Ising model on the three-layer bcc(100) film, with J₁, J₂, J₂′, J₂″, J₃ and J₃′

The infinite three-layer bcc(100) film consists of the integer points (x, y, z) with x ≡ y ≡ z mod 2 and z = 0, 2 (type A) or 1 (type B), with metric R² = x² + y² + z². Each site has a spin σ = ±1, and H = Σ J σᵢσⱼ, counting each pair once, with couplings labelled by symmetry class.

class | R² | example | pairs per site
1 | 3 | (0,0,0) to (1,1,1), A–B | 8/3
2 | 4 | (0,0,0) to (2,0,0), A–A, Δz = 0 | 4/3
2′ | 4 | (−1,1,1) to (1,1,1), B–B | 2/3
2″ | 4 | (0,0,0) to (0,0,2), A–A, Δz = ±2 | 1/3
3 | 8 | (0,0,0) to (2,0,2), A–A, Δz = ±2 | 4/3
3′ | 8 | (0,0,0) to (2,2,0), A–A, Δz = 0 | 4/3

Bound the ground-state energy per site, E₀, for (J₁, J₂, J₂′, J₂″, J₃, J₃′) = (−20, 18, −3, 17, −7, 9), (6, 6, 1, −2, −2, 2), (−4, 1, −2, 3, 4, 2) and (20, 15, −19, 18, −3, 5).

With spatial averages C = ⟨σᵢσⱼ⟩, the energy per site is E = (8/3)J₁C₁ + (4/3)J₂C₂ + (2/3)J₂′C₂′ + (1/3)J₂″C₂″ + (4/3)J₃C₃ + (4/3)J₃′C₃′. An inequality that holds in every state of a small cluster can be averaged over all the cluster's symmetry images. That makes it a linear constraint on these moments in any configuration, periodic or not. Below, a, b, c, … are the values on a cluster's sites, in order, and brackets give the classes of their pairs. Each step adds a constraint that the last optimum violates, and minimizes E again. The steps were picked from a wider search, with the final certificate known.

For (−20, 18, −3, 17, −7, 9), E = −(160/3)C₁ + 24C₂ − 2C₂′ + (17/3)C₂″ − (28/3)C₃ + 12C₃′. Term by term, E ≥ −319/3 at the moments (C₁, C₂, C₂′, C₂″, C₃, C₃′) = (1, −1, 1, −1, 1, −1).
On the triangle a (0,0,0), b (2,0,0), c (1,1,1) [ac, bc in class 1; ab in 2], ⟨(a+b−c)²⟩ = 3 − 4C₁ + 2C₂ ≥ 1, as the sum is odd, so L₁ = 1 − 2C₁ + C₂ ≥ 0. It was −2 at the last optimum; now linear programming gives E ≥ −175/3 at (1, 1, 1, −1, 1, −1).
On the equilateral triangle a (2,0,0), b (0,2,0), c (0,0,2) [ac, bc in 3; ab in 3′], (a+b−c)² ≥ 1 gives L₂ = 1 − 2C₃ + C₃′ ≥ 0. It was −2; now E ≥ −49 at (1, 1, 1, −1, 0, −1).
On (0,0,0), (2,2,0), (1,1,1) [ac, bc in 1; ab in 3′], (a+b−c)² ≥ 1 gives L₃ = 1 − 2C₁ + C₃′ ≥ 0. It was −2; now E ≥ −131/3 at (0, −1, 1, −1, 0, −1).
On (0,0,0), (2,0,0), (0,2,0) [ab, ac in 2; bc in 3′], (a+b+c)² ≥ 1 gives L₄ = 1 + 2C₂ + C₃′ ≥ 0. It was −2; now E ≥ −365/9 at (1/3, −1/3, 1, −1, 1/3, −1/3).
On (0,0,0), (1,1,1), (0,0,2) [ab, bc in 1; ac in 2″], (a−b+c)² ≥ 1 gives L₅ = 1 − 2C₁ + C₂″ ≥ 0. It was −2/3; now E ≥ −331/9 at (1/3, −1/3, 1, −1/3, 1/3, −1/3).
On a (0,0,0), b (2,0,0), c (0,2,0), d (2,2,0), e (1,1,1) [ae, be, ce, de in 1; ab, ac, bd, cd in 2; ad, bc in 3′], ⟨(a+b+c+d−e)²⟩ = 5 − 8C₁ + 8C₂ + 4C₃′ ≥ 1, so L₆ = 1 − 2C₁ + 2C₂ + C₃′ ≥ 0. It was −2/3; now E ≥ −100/3 at (1/2, 0, 1, 0, 1/2, 0).
The certificate is E + 100/3 = (41/3)L₁ + (14/3)L₂ + (13/6)L₃ + (17/3)L₅ + (31/6)L₆ + 2(1 − C₂′), in which no term is negative. From above, a search of periodic cells suggests σ = −1 only at (0,0,0), (0,2,2), with periods (4,0,0), (0,4,0) (12-site cell). Per cell 8 of 32, 8 of 16, 0 of 8, 2 of 4, 4 of 16 and 8 of 16 pairs are antiparallel, which matches the optimum, so E₀ = −100/3.
Relative to the ordering energy (a uniformly random configuration’s energy minus this one’s), 100/3, the gap went 219%, 75%, 47%, 31%, 22%, 10%, 0, and dropping one constraint reopens it to 41% (L₁), 14% (L₂), 13% (L₃), 17% (L₅) or 10% (L₆). For general couplings the multipliers are (−4J₁ − J₂″ − 2J₃ − 4J₃′)/3 on L₁, −2J₃/3 on L₂, (2J₃ + 4J₃′ − 4J₁ − 4J₂ − J₂″)/6 on L₃, J₂″/3 on L₅, (4J₁ + 4J₂ + J₂″ + 2J₃ + 4J₃′)/6 on L₆ and −2J₂′/3 on (1 − C₂′). Varying J₃ alone, the proof holds for −27/2 ≤ J₃ ≤ 0. Above 0 the structure is beaten by σ = −1 only at (0,0,0), (2,2,2), with periods (4,0,0), (0,4,0) (12-site cell), with moments (1/2, 0, 1, 0, 0, 0).

For (6, 6, 1, −2, −2, 2), E = 16C₁ + 8C₂ + (2/3)C₂′ − (2/3)C₂″ − (8/3)C₃ + (8/3)C₃′. With L₁ to L₆, E ≥ −76/3 at (−1, −1, −1, 1, 1, 1).
On the sites of L₁, (a+b+c)² ≥ 1 gives L₇ = 1 + 2C₁ + C₂ ≥ 0. It was −2; now E ≥ −12 at (−1, 1, −1, 1, 0, −1).
On the sites of L₃, (a+b+c)² ≥ 1 gives L₈ = 1 + 2C₁ + C₃′ ≥ 0. It was −2; now E ≥ −100/9 at (−1/3, −1/3, −1, 1, 1/3, −1/3).
On (0,0,0), (2,0,0), (0,0,2) [ab in 2; ac in 2″; bc in 3], (a+b−c)² ≥ 1 gives L₉ = 1 + C₂ − C₂″ − C₃ ≥ 0. It was −2/3; now E ≥ −32/3 at (−1/3, −1/3, −1, 1/3, 1/3, −1/3).
On (0,0,0), (−1,1,1), (1,1,1) [ab, ac in 1; bc in 2′], (a+b+c)² ≥ 1 gives L₁₀ = 1 + 2C₁ + C₂′ ≥ 0. It was −2/3; now E ≥ −92/9 at (−1/3, −1/3, −1/3, 1/3, 1/3, −1/3).
On the sites of L₆, ⟨(a+b+c+d+e)²⟩ = 5 + 8C₁ + 8C₂ + 4C₃′ ≥ 1, so L₁₁ = 1 + 2C₁ + 2C₂ + C₃′ ≥ 0. It was −2/3; now E ≥ −29/3 at (−1/2, 0, 0, 1/2, 1/2, 0).
On a (0,0,0), b (2,0,0), c (0,2,0), d (1,1,1), e (0,0,2) [ad, bd, cd, de in 1; ab, ac in 2; ae in 2″; be, ce in 3; bc in 3′], ⟨(a+b+c+d−e)²⟩ = 5 + 4C₁ + 4C₂ − 2C₂″ − 4C₃ + 2C₃′ ≥ 1, so L₁₂ = 2 + 2C₁ + 2C₂ − C₂″ − 2C₃ + C₃′ ≥ 0. It was −1/2; now E ≥ −28/3 at (−1/2, 0, 0, 0, 1/2, 0).
On a (0,0,0), b (2,0,0), c (1,−1,1), d (1,1,1), e (0,0,2) [ac, ad, bc, bd, ce, de in 1; ab in 2; cd in 2′; ae in 2″; be in 3], ⟨(a+b+c+d+e)²⟩ = 5 + 12C₁ + 2C₂ + 2C₂′ + 2C₂″ + 2C₃ ≥ 1, so L₁₃ = 2 + 6C₁ + C₂ + C₂′ + C₂″ + C₃ ≥ 0. It was −1/2; now E ≥ −9 at (−1/2, 0, 1/2, 0, 1/2, 0).
The certificate is E + 9 = (1/3)L₂ + (11/3)L₇ + (1/2)L₈ + (1/2)L₁₁ + (4/3)L₁₂ + (2/3)L₁₃. Take σ = −1 only where 4x + y + 4z ≡ 0, 1, 3, 6, 9, 11, 12, 14 mod 16 (24-site cell). Per cell 48 of 64, 16 of 32, 4 of 16, 4 of 8, 8 of 32 and 16 of 32 pairs are antiparallel, which matches the optimum, so E₀ = −9.
Relative to the ordering energy, 9, the gap went 181%, 33%, 23%, 19%, 14%, 7.4%, 3.7%, 0, and dropping one constraint reopens it to 3.7% (L₂), 11% (L₇), 3.7% (L₈), 3.7% (L₁₁), 7.4% (L₁₂) or 3.7% (L₁₃). As C₂′ = 1/2 − (1/2)L₂ − (7/2)L₇ − (3/4)L₈ + (1/4)L₁₁ + L₁₂ + L₁₃, any configuration within ε of E₀ has 1/2 − (3/2)ε ≤ C₂′ ≤ 1/2 + (3/2)ε.

For (−4, 1, −2, 3, 4, 2), E = −(32/3)C₁ + (4/3)C₂ − (4/3)C₂′ + C₂″ + (16/3)C₃ + (8/3)C₃′. With L₁ to L₁₃, E ≥ −37/3 at (1, 1, 1, 1, −1, 1).
On (0,0,0), (1,1,1), (2,0,2) [ab, bc in 1; ac in 3], (a−b+c)² ≥ 1 gives L₁₄ = 1 − 2C₁ + C₃ ≥ 0. It was −2; now E ≥ −31/3 at (0, 0, 1, −1, −1, −1).
On the sites of L₂, (a+b+c)² ≥ 1 gives L₁₅ = 1 + 2C₃ + C₃′ ≥ 0. It was −2; now E ≥ −71/9 at (1/3, 0, 1, −1/3, −1/3, −1/3).
On the centred tetrahedron a (0,0,0), b (2,2,0), c (1,1,1), d (2,0,2), e (0,2,2) [ac, bc, cd, ce in 1; ad, ae, bd, be in 3; ab, de in 3′], ⟨(a+b−c+d+e)²⟩ = 5 − 8C₁ + 8C₃ + 4C₃′ ≥ 1, so L₁₆ = 1 − 2C₁ + 2C₃ + C₃′ ≥ 0. It was −2/3; now E ≥ −20/3 at (1/2, 0, 1, 0, 0, 0).
The certificate is E + 20/3 = (4/3)L₁ + (1/6)L₃ + L₅ + (1/3)L₁₄ + (5/2)L₁₆ + (4/3)(1 − C₂′). Take σ = −1 only at (0,0,0), (2,2,2), with periods (4,0,0), (0,4,0) (12-site cell). Per cell 8 of 32, 8 of 16, 0 of 8, 2 of 4, 8 of 16 and 8 of 16 pairs are antiparallel, which matches the optimum, so E₀ = −20/3.
Relative to the ordering energy, 20/3, the gap went 85%, 55%, 18%, 0, and dropping one constraint reopens it to 1.7% (L₃), 15% (L₅), 5.0% (L₁₄) or 18% (L₁₆). Dropping just L₁ costs nothing. The simpler choice of σ = +1 only where 2x + 2y + z ≡ 0, 2 mod 8 (6-site cell) has moments (0, −1, 1, 1, −1, 1), so the certificate's nonzero terms are L₃ = 2 and L₅ = 2, and it lies (1/6)·2 + 2 = 7/3 above the lower bound.

For (20, 15, −19, 18, −3, 5), E = (160/3)C₁ + 20C₂ − (38/3)C₂′ + 6C₂″ − 4C₃ + (20/3)C₃′. With L₁ to L₁₆, E ≥ −676/15 at (−2/5, −1/5, 1, −1, 3/5, 1/5).
On the sites of L₅, (a+b+c)² ≥ 1 gives L₁₇ = 1 + 2C₁ + C₂″ ≥ 0. It was −4/5; now E ≥ −124/3 at (−1/2, 0, 1, 0, 1/2, 0).
The certificate is E + 124/3 = 2L₂ + 16L₇ + (8/3)L₈ + 2L₁₁ + 6L₁₇ + (38/3)(1 − C₂′). Take σ = −1 only at (0,0,0), (2,0,0), (0,2,0), (0,0,2), (2,0,2), (2,2,2), with periods (4,0,0), (0,4,0) (12-site cell). Per cell 24 of 32, 8 of 16, 0 of 8, 2 of 4, 4 of 16 and 8 of 16 pairs are antiparallel, which matches the optimum, so E₀ = −124/3.
Relative to the ordering energy, 124/3, the gap went 9.0%, 0, and dropping one constraint reopens it to 8.1% (L₇), 4.3% (L₈), 3.2% (L₁₁) or 9.0% (L₁₇). Dropping just L₂ costs nothing. For general couplings the multipliers are −2J₃/3 on L₂, (4J₁ − J₂″ − 2J₃ − 4J₃′)/3 on L₇, (4J₁ − 4J₂ − J₂″ + 2J₃ + 4J₃′)/6 on L₈, (4J₂ + J₂″ + 2J₃ + 4J₃′ − 4J₁)/6 on L₁₁, J₂″/3 on L₁₇ and −2J₂′/3 on (1 − C₂′). Varying J₃′ alone, the proof holds for 2 ≤ J₃′ ≤ 17. Below 2 the structure is beaten by σ = +1 on type A and σ = −1 on type B, with moments (−1, 1, 1, 1, 1, 1).

The searches whose results were kept took 0.9 s.